Ising model on the centred rectangular lattice, with J₁, J₂, J₃, J₄, J₅ and J₆

The infinite centred rectangular lattice consists of the integer points (x, y) with x + y even, with metric R² = x² + 2y². Each site has a spin σ = ±1, and H = Σ J σᵢσⱼ, counting each pair once, with couplings labelled by symmetry class.

class | R² | example | pairs per site
1 | 3 | (0,0) to (1,1) | 2
2 | 4 | (0,0) to (2,0) | 1
3 | 8 | (0,0) to (0,2) | 1
4 | 11 | (0,0) to (3,1) | 2
5 | 12 | (0,0) to (2,2) | 2
6 | 16 | (0,0) to (4,0) | 1

Bound the ground-state energy per site, E₀, for (J₁, J₂, J₃, J₄, J₅, J₆) = (−3, −2, 1, 1, 1, 1), (3, 2, 1, −1, 1, 1), (−5, −5, 2, −2, 3, 5), (6, 3, −4, 4, 6, 7), (4, 2, 3, −2, 1, −1), (5, 4, −2, 2, 1, 3), (−3, 2, 3, −1, 1, 2) and (6, 1, 4, 2, 2, 1).

With spatial averages C = ⟨σᵢσⱼ⟩, the energy per site is E = 2J₁C₁ + J₂C₂ + J₃C₃ + 2J₄C₄ + 2J₅C₅ + J₆C₆. An inequality that holds in every state of a small cluster can be averaged over all the cluster's symmetry images. That makes it a linear constraint on these moments in any configuration, periodic or not. Below, a, b, c, … are the values on a cluster's sites, in order, and brackets give the classes of their pairs. Each step adds a constraint that the last optimum violates, and minimizes E again. The steps were picked from a wider search, with the final certificate known.

For (−3, −2, 1, 1, 1, 1), E = −6C₁ − 2C₂ + C₃ + 2C₄ + 2C₅ + C₆. Term by term, E ≥ −14 at the moments (C₁, C₂, C₃, C₄, C₅, C₆) = (1, 1, −1, −1, −1, −1).
On the straight row a (0,0), b (1,1), c (2,2) [ab, bc in class 1; ac in 5], ⟨(a−b+c)²⟩ = 3 − 4C₁ + 2C₅ ≥ 1, as the sum is odd, so L₁ = 1 − 2C₁ + C₅ ≥ 0. It was −2 at the last optimum; now linear programming gives E ≥ −10 at (1, 1, −1, −1, 1, −1).
On the triangle a (−2,0), b (0,0), c (1,1) [bc in 1; ab in 2; ac in 4], (a−b+c)² ≥ 1 gives L₂ = 1 − C₁ − C₂ + C₄ ≥ 0. It was −2; now E ≥ −6 at (1, 1, −1, 1, 1, −1).
On (0,0), (1,1), (0,2) [ab, bc in 1; ac in 3], (a−b+c)² ≥ 1 gives L₃ = 1 − 2C₁ + C₃ ≥ 0. It was −2, but (0, 1, −1, 0, −1, −1) still reaches −6.
On (−2,0), (2,0), (0,2) [ac, bc in 5; ab in 6], (a+b+c)² ≥ 1 gives L₄ = 1 + 2C₅ + C₆ ≥ 0. It was −2; now E ≥ −5 at (1/2, 1, 0, 1/2, 0, −1).
The certificate is E + 5 = L₁ + 2L₂ + L₃ + (1/2)L₄ + (1/2)(1 + C₆), in which no term is negative. From above, a search of periodic cells suggests σ = −1 only where x − y ≡ 0, 2 mod 8 (4-site cell). Per cell 2 of 8, 2 of 4, 2 of 4, 6 of 8, 4 of 8 and 4 of 4 pairs are antiparallel, and the moments are (1/2, 0, 0, −1/2, 0, −1), so E₀ = −5.
Relative to the ordering energy (a uniformly random configuration’s energy minus this one’s), 5, the gap went 180%, 100%, 20%, 20%, 0, and dropping one constraint reopens it to 20% (L₁), 60% (L₂), 20% (L₃) or 20% (L₄). The simpler choice of σ = +1 everywhere has moments (1, 1, 1, 1, 1, 1), so the certificate's nonzero terms are L₄ = 4 and 1 + C₆ = 2, and it lies (1/2)·4 + (1/2)·2 = 3 above the lower bound.

For (3, 2, 1, −1, 1, 1), E = 6C₁ + 2C₂ + C₃ − 2C₄ + 2C₅ + C₆. With L₁ to L₄, E ≥ −12 at (−1, −1, −1, 1, −1, 1).
On (0,0), (2,0), (1,1) [ac, bc in 1; ab in 2], (a+b+c)² ≥ 1 gives L₅ = 1 + 2C₁ + C₂ ≥ 0. It was −2; now E ≥ −8 at (−1, 1, −1, 1, −1, 1).
On (0,0), (3,1), (0,2) [ac in 3; ab, bc in 4], (a−b+c)² ≥ 1 gives L₆ = 1 + C₃ − 2C₄ ≥ 0. It was −2; now E ≥ −6 at (−1, 1, −1, 0, −1, 1).
On the sites of L₂, (b+c−a)² ≥ 1 gives L₇ = 1 + C₁ − C₂ − C₄ ≥ 0. It was −1; now E ≥ −16/3 at (−2/3, 1/3, −1, 0, −1, 1).
On the sites of L₃, (a+b+c)² ≥ 1 gives L₈ = 1 + 2C₁ + C₃ ≥ 0. It was −4/3; now E ≥ −5 at (−1/2, 0, 0, 1/2, −1, 1).
The certificate is E + 5 = L₄ + (5/2)L₅ + (3/4)L₆ + (1/2)L₇ + (1/4)L₈. Take σ = −1 only where 3x − y ≡ 0, 2 mod 8 (4-site cell). Per cell 6 of 8, 2 of 4, 2 of 4, 2 of 8, 4 of 8 and 4 of 4 pairs are antiparallel, and the moments are (−1/2, 0, 0, 1/2, 0, −1), so E₀ = −5.
Relative to the ordering energy, 5, the gap went 140%, 60%, 20%, 6.7%, 0, and dropping one constraint reopens it to 40% (L₄), 100% (L₅), 20% (L₆), 20% (L₇) or 6.7% (L₈). The simpler choice of σ = +1 only where x ≡ 0 mod 3 (3-site cell) has moments (−1/3, −1/3, 1, 1, −1/3, −1/3), so the certificate's nonzero term is L₈ = 4/3, and it lies (1/4)·(4/3) = 1/3 above the lower bound.

For (−5, −5, 2, −2, 3, 5), E = −10C₁ − 5C₂ + 2C₃ − 4C₄ + 6C₅ + 5C₆. With L₁ to L₈, E ≥ −17 at (1/2, 1, 0, 1/2, 0, −1).
On (−2,0), (0,0), (2,0) [ab, bc in 2; ac in 6], (a−b+c)² ≥ 1 gives L₉ = 1 − 2C₂ + C₆ ≥ 0. It was −2; now E ≥ −12 at (1/2, 0, 0, 1/2, 0, −1).
On (0,0), (4,0), (1,1) [ac in 1; bc in 4; ab in 6], (a+b−c)² ≥ 1 gives L₁₀ = 1 − C₁ − C₄ + C₆ ≥ 0. It was −1; now E ≥ −32/3 at (1/3, 1/3, −1/3, 1/3, −1/3, −1/3).
On a (1,−1), b (0,0), c (2,0), d (−1,1), e (3,1) [ab, ac, bd, ce in 1; bc in 2; be, cd in 4; ad, ae in 5; de in 6], ⟨(a−b−c+d+e)²⟩ = 5 − 8C₁ + 2C₂ − 4C₄ + 4C₅ + 2C₆ ≥ 1, so L₁₁ = 2 − 4C₁ + C₂ − 2C₄ + 2C₅ + C₆ ≥ 0. It was −2/3; now E ≥ −10 at (1/4, 1/2, −1/2, 1/4, −1/2, 0).
The certificate is E + 10 = 2L₁ + L₃ + L₄ + L₆ + 3L₉ + L₁₁. Take σ = −1 only where x + 3y ≡ 0, 2, 4, 6 mod 16 (8-site cell). Per cell 6 of 16, 2 of 8, 6 of 8, 6 of 16, 12 of 16 and 4 of 8 pairs are antiparallel, which matches the optimum, so E₀ = −10.
Relative to the ordering energy, 10, the gap went 70%, 20%, 6.7%, 0, and dropping one constraint reopens it to 13% (L₁), 6.7% (L₃), 13% (L₄), 6.7% (L₆), 40% (L₉) or 6.7% (L₁₁). For general couplings the multipliers are (6J₅ − J₁ − 3J₂ − J₃ − J₄ − 6J₆)/4 on L₁, (J₂ + 3J₃ + 3J₄ + 2J₆ − J₁ − 2J₅)/4 on L₃, (3J₁ + J₂ + 3J₃ + 3J₄ + 6J₅ + 2J₆)/8 on L₄, (J₁ − J₂ + J₃ − 3J₄ + 2J₅ − 2J₆)/4 on L₆, (2J₆ − J₁ − 3J₂ − J₃ − J₄ − 2J₅)/8 on L₉ and (J₂ + 2J₆ − J₁ − J₃ − J₄ − 2J₅)/4 on L₁₁. Varying J₆ alone, the proof holds for 3 ≤ J₆ ≤ 19/3. Below 3 the structure is beaten by σ = −1 only where y ≡ 0, 1 mod 4 (4-site cell), with moments (0, 1, −1, 0, −1, 1).

For (6, 3, −4, 4, 6, 7), E = 12C₁ + 3C₂ − 4C₃ + 8C₄ + 12C₅ + 7C₆. With L₁ to L₁₁, E ≥ −26 at (−1, 1, 1, −1, −1, 1).
On (1,−1), (0,0), (3,1) [ab in 1; bc in 4; ac in 5], (a+b+c)² ≥ 1 gives L₁₂ = 1 + C₁ + C₄ + C₅ ≥ 0. It was −2; now E ≥ −22 at (0, −1, 1, −1, 0, −1).
On the sites of L₁₀, (a+b+c)² ≥ 1 gives L₁₃ = 1 + C₁ + C₄ + C₆ ≥ 0. It was −1; now E ≥ −56/3 at (0, −1, 1, −2/3, −1/3, −1/3).
On the sites of L₂, (a+b+c)² ≥ 1 gives L₁₄ = 1 + C₁ + C₂ + C₄ ≥ 0. It was −2/3; now E ≥ −18 at (−1/3, −1/3, 1, −1/3, −1/3, −1/3).
On a (−2,0), b (0,0), c (2,0), d (−1,1), e (1,1) [ad, bd, be, ce in 1; ab, bc, de in 2; ae, cd in 4; ac in 6], ⟨(a+b+c+d+e)²⟩ = 5 + 8C₁ + 6C₂ + 4C₄ + 2C₆ ≥ 1, so L₁₅ = 2 + 4C₁ + 3C₂ + 2C₄ + C₆ ≥ 0. It was −4/3; now E ≥ −52/3 at (−2/3, 1/3, 1, 0, −1/3, −1/3).
On the sites of L₁, (a+b+c)² ≥ 1 gives L₁₆ = 1 + 2C₁ + C₅ ≥ 0. It was −2/3; now E ≥ −50/3 at (−1/3, 1/9, 1, −1/3, −1/3, −1/3).
On (0,0), (2,0), (0,2) [ab in 2; ac in 3; bc in 5], (b+c−a)² ≥ 1 gives L₁₇ = 1 − C₂ − C₃ + C₅ ≥ 0. It was −4/9; now E ≥ −46/3 at (1/3, −1/3, 1, −1, −1/3, −1/3).
The certificate is E + 46/3 = (10/3)L₄ + (4/3)L₁₂ + (4/3)L₁₃ + (7/3)L₁₅ + 4L₁₇ + (2/3)(1 + C₄). Take σ = −1 only where x ≡ 0, 1, 2 mod 6 (6-site cell). Per cell 4 of 12, 4 of 6, 0 of 6, 12 of 12, 8 of 12 and 4 of 6 pairs are antiparallel, which matches the optimum, so E₀ = −46/3.
Relative to the ordering energy, 46/3, the gap went 70%, 43%, 22%, 17%, 13%, 8.7%, 0, and dropping one constraint reopens it to 27% (L₄), 7.0% (L₁₂), 4.3% (L₁₃), 17% (L₁₅) or 8.7% (L₁₇). As C₃ = 1 + L₁₂ + (1/3)L₁₃ − (1/3)L₁₅ − L₁₇ − (2/3)(1 + C₄), and C₃ ≤ 1 always, any configuration within ε of E₀ has 1 − ε ≤ C₃ ≤ 1.

For (4, 2, 3, −2, 1, −1), E = 8C₁ + 2C₂ + 3C₃ − 4C₄ + 2C₅ − C₆. With L₁ to L₁₇, E ≥ −8 at (0, −1, −1, 0, −1, 1).
On a (0,0), b (2,0), c (1,1), d (0,2), e (2,2) [ac, bc, cd, ce in 1; ab, de in 2; ad, be in 3; ae, bd in 5], ⟨(a+b+c+d+e)²⟩ = 5 + 8C₁ + 4C₂ + 4C₃ + 4C₅ ≥ 1, so L₁₈ = 1 + 2C₁ + C₂ + C₃ + C₅ ≥ 0. It was −2; now E ≥ −7 at (−1/2, 0, 0, 1/2, 0, 1).
On a (1,−1), b (−2,0), c (0,0), d (2,0), e (1,1) [ac, ad, ce, de in 1; bc, cd in 2; ae in 3; ab, be in 4; bd in 6], ⟨(a−b+c+d+e)²⟩ = 5 + 8C₁ + 2C₃ − 4C₄ − 2C₆ ≥ 1, so L₁₉ = 2 + 4C₁ + C₃ − 2C₄ − C₆ ≥ 0. It was −2; now E ≥ −11/2 at (−1/4, −1/2, 1/2, 3/4, −1/2, 0).
The certificate is E + 11/2 = (1/8)L₄ + (1/2)L₅ + (3/8)L₆ + (1/4)L₁₁ + (5/4)L₁₈ + (11/8)L₁₉. Take σ = −1 only where x + 3y ≡ 0, 2, 6, 12 mod 16 (8-site cell). Per cell 10 of 16, 6 of 8, 2 of 8, 2 of 16, 12 of 16 and 4 of 8 pairs are antiparallel, which matches the optimum, so E₀ = −11/2.
Relative to the ordering energy, 11/2, the gap went 45%, 27%, 0, and dropping one constraint reopens it to 3.0% (L₅), 3.9% (L₆), 9.1% (L₁₁), 45% (L₁₈) or 27% (L₁₉). Dropping just L₄ costs nothing. For general couplings the multipliers are (3J₁ − 3J₂ − J₃ − J₄ + 2J₅ + 6J₆)/8 on L₄, (J₁ + J₂ − J₃ − J₄ − 2J₅ + 2J₆)/2 on L₅, (J₁ − J₂ + 5J₃ − 3J₄ − 10J₅ + 10J₆)/8 on L₆, (J₂ + 2J₅ − J₁ − J₃ − J₄ − 2J₆)/4 on L₁₁, (J₂ + 3J₃ + 3J₄ + 2J₅ − J₁ − 2J₆)/4 on L₁₈ and (J₁ − J₂ − 3J₃ − 3J₄ + 6J₅ − 6J₆)/8 on L₁₉. Varying J₅ alone, the proof holds for 1/2 ≤ J₅ ≤ 13/10. Below 1/2 the structure is beaten by σ = −1 only where x − y ≡ 0 mod 4 (2-site cell), with moments (0, −1, −1, 0, 1, 1).

For (5, 4, −2, 2, 1, 3), E = 10C₁ + 4C₂ − 2C₃ + 4C₄ + 2C₅ + 3C₆. With L₁ to L₁₉, E ≥ −8 at (−1/2, 0, 1, 1/2, 0, −1).
The certificate is E + 8 = (1/4)L₄ + (3/4)L₉ + 2L₁₅ + L₁₆ + (1/2)L₁₇ + (3/2)(1 − C₃). Take σ = −1 only where x ≡ 0, 1, 3, 6 mod 8 (8-site cell). Per cell 12 of 16, 4 of 8, 0 of 8, 4 of 16, 8 of 16 and 8 of 8 pairs are antiparallel, which matches the optimum, so E₀ = −8.
Relative to the ordering energy, 8, dropping one constraint reopens the gap to 21% (L₁₅). Dropping just L₄, L₉, L₁₆ or L₁₇ costs nothing. As C₂ = (1/4)L₄ − (1/4)L₉ − (1/2)L₁₇ + (1/2)(1 − C₃), any configuration within ε of E₀ has −ε ≤ C₂ ≤ ε.

For (−3, 2, 3, −1, 1, 2), E = −6C₁ + 2C₂ + 3C₃ − 2C₄ + 2C₅ + 2C₆. With L₁ to L₁₉, E ≥ −41/7 at (1/7, −5/7, −5/7, 1/7, 1/7, −5/7).
On the sites of L₉, (a+b+c)² ≥ 1 gives L₂₀ = 1 + 2C₂ + C₆ ≥ 0. It was −8/7; now E ≥ −37/7 at (1/7, −1/7, −5/7, 1/7, −1/7, −5/7).
On a (0,0), b (2,0), c (−1,1), d (0,2), e (2,2) [ac, cd in 1; ab, de in 2; ad, be in 3; bc, ce in 4; ae, bd in 5], ⟨(a+b−c+d+e)²⟩ = 5 − 4C₁ + 4C₂ + 4C₃ − 4C₄ + 4C₅ ≥ 1, so L₂₁ = 1 − C₁ + C₂ + C₃ − C₄ + C₅ ≥ 0. It was −2/7; now E ≥ −5 at (2/9, −1/9, −5/9, 0, −1/9, −7/9).
The certificate is E + 5 = 2L₃ + (1/2)L₄ + L₁₀ + (1/2)L₂₀ + L₂₁. Take σ = −1 only where x + 2y ≡ 0, 1, 2, 3 mod 8 (8-site cell). Per cell 8 of 16, 4 of 8, 8 of 8, 8 of 16, 8 of 16 and 8 of 8 pairs are antiparallel, and the moments are (0, 0, −1, 0, 0, −1), so E₀ = −5.
Relative to the ordering energy, 5, the gap went 17%, 5.7%, 0, and dropping one constraint reopens it to 53% (L₃), 6.7% (L₄), 6.7% (L₁₀), 10% (L₂₀) or 5.7% (L₂₁). The simpler choice of σ = −1 only where x − y ≡ 0, 2 mod 8 (4-site cell) has moments (1/2, 0, 0, −1/2, 0, −1), so the certificate's nonzero term is L₂₁ = 1, and it lies 1 above the lower bound.

For (6, 1, 4, 2, 2, 1), E = 12C₁ + C₂ + 4C₃ + 4C₄ + 4C₅ + C₆. With L₁ to L₂₁, E ≥ −8 at (−2/5, 1/5, −1/5, −2/5, −1/5, −1/5).
On a (0,0), b (2,0), c (−1,1), d (3,1), e (0,2) [ac, bd, ce in 1; ab in 2; ae in 3; ad, bc, de in 4; be in 5; cd in 6], ⟨(a+b+c+d+e)²⟩ = 5 + 6C₁ + 2C₂ + 2C₃ + 6C₄ + 2C₅ + 2C₆ ≥ 1, so L₂₂ = 2 + 3C₁ + C₂ + C₃ + 3C₄ + C₅ + C₆ ≥ 0. It was −4/5; now E ≥ −15/2 at (−1/4, 1/2, −1/2, −1/4, −1/2, 0).
The certificate is E + 15/2 = (1/4)L₄ + 3L₈ + (7/4)L₁₂ + (3/4)L₁₆ + (1/4)L₁₈ + (3/4)L₂₂. Take σ = −1 only where 3x − y ≡ 0, 2, 6, 12 mod 16 (8-site cell). Per cell 10 of 16, 2 of 8, 6 of 8, 10 of 16, 12 of 16 and 4 of 8 pairs are antiparallel, which matches the optimum, so E₀ = −15/2.
Relative to the ordering energy, 15/2, the gap went 6.7%, 0, and dropping one constraint reopens it to 19% (L₈), 6.7% (L₁₂), 6.7% (L₁₆), 2.2% (L₁₈) or 6.7% (L₂₂). Dropping just L₄ costs nothing. For general couplings the multipliers are (J₃ + 2J₅ + 2J₆ − J₁ − J₂ − J₄)/4 on L₄, J₃ − J₂ on L₈, (3J₃ + 5J₄ + 6J₅ − 3J₁ − 3J₂ − 6J₆)/4 on L₁₂, (5J₁ + J₂ − 5J₃ − 3J₄ − 2J₅ + 2J₆)/4 on L₁₆, (3J₂ + J₃ + 2J₅ − J₁ − J₄ − 2J₆)/4 on L₁₈ and (J₁ + J₂ − J₃ + J₄ − 2J₅ + 2J₆)/4 on L₂₂. Varying J₅ alone, the proof holds for 3/2 ≤ J₅ ≤ 7/2. Below 3/2 the structure is beaten by σ = −1 only where x ≡ 0 mod 2 (2-site cell), with moments (−1, 1, 1, −1, 1, 1). Above 7/2 it is beaten by σ = −1 only where y ≡ 0, 1 mod 4 (4-site cell), with moments (0, 1, −1, 0, −1, 1).

The searches whose results were kept took 0.5 s.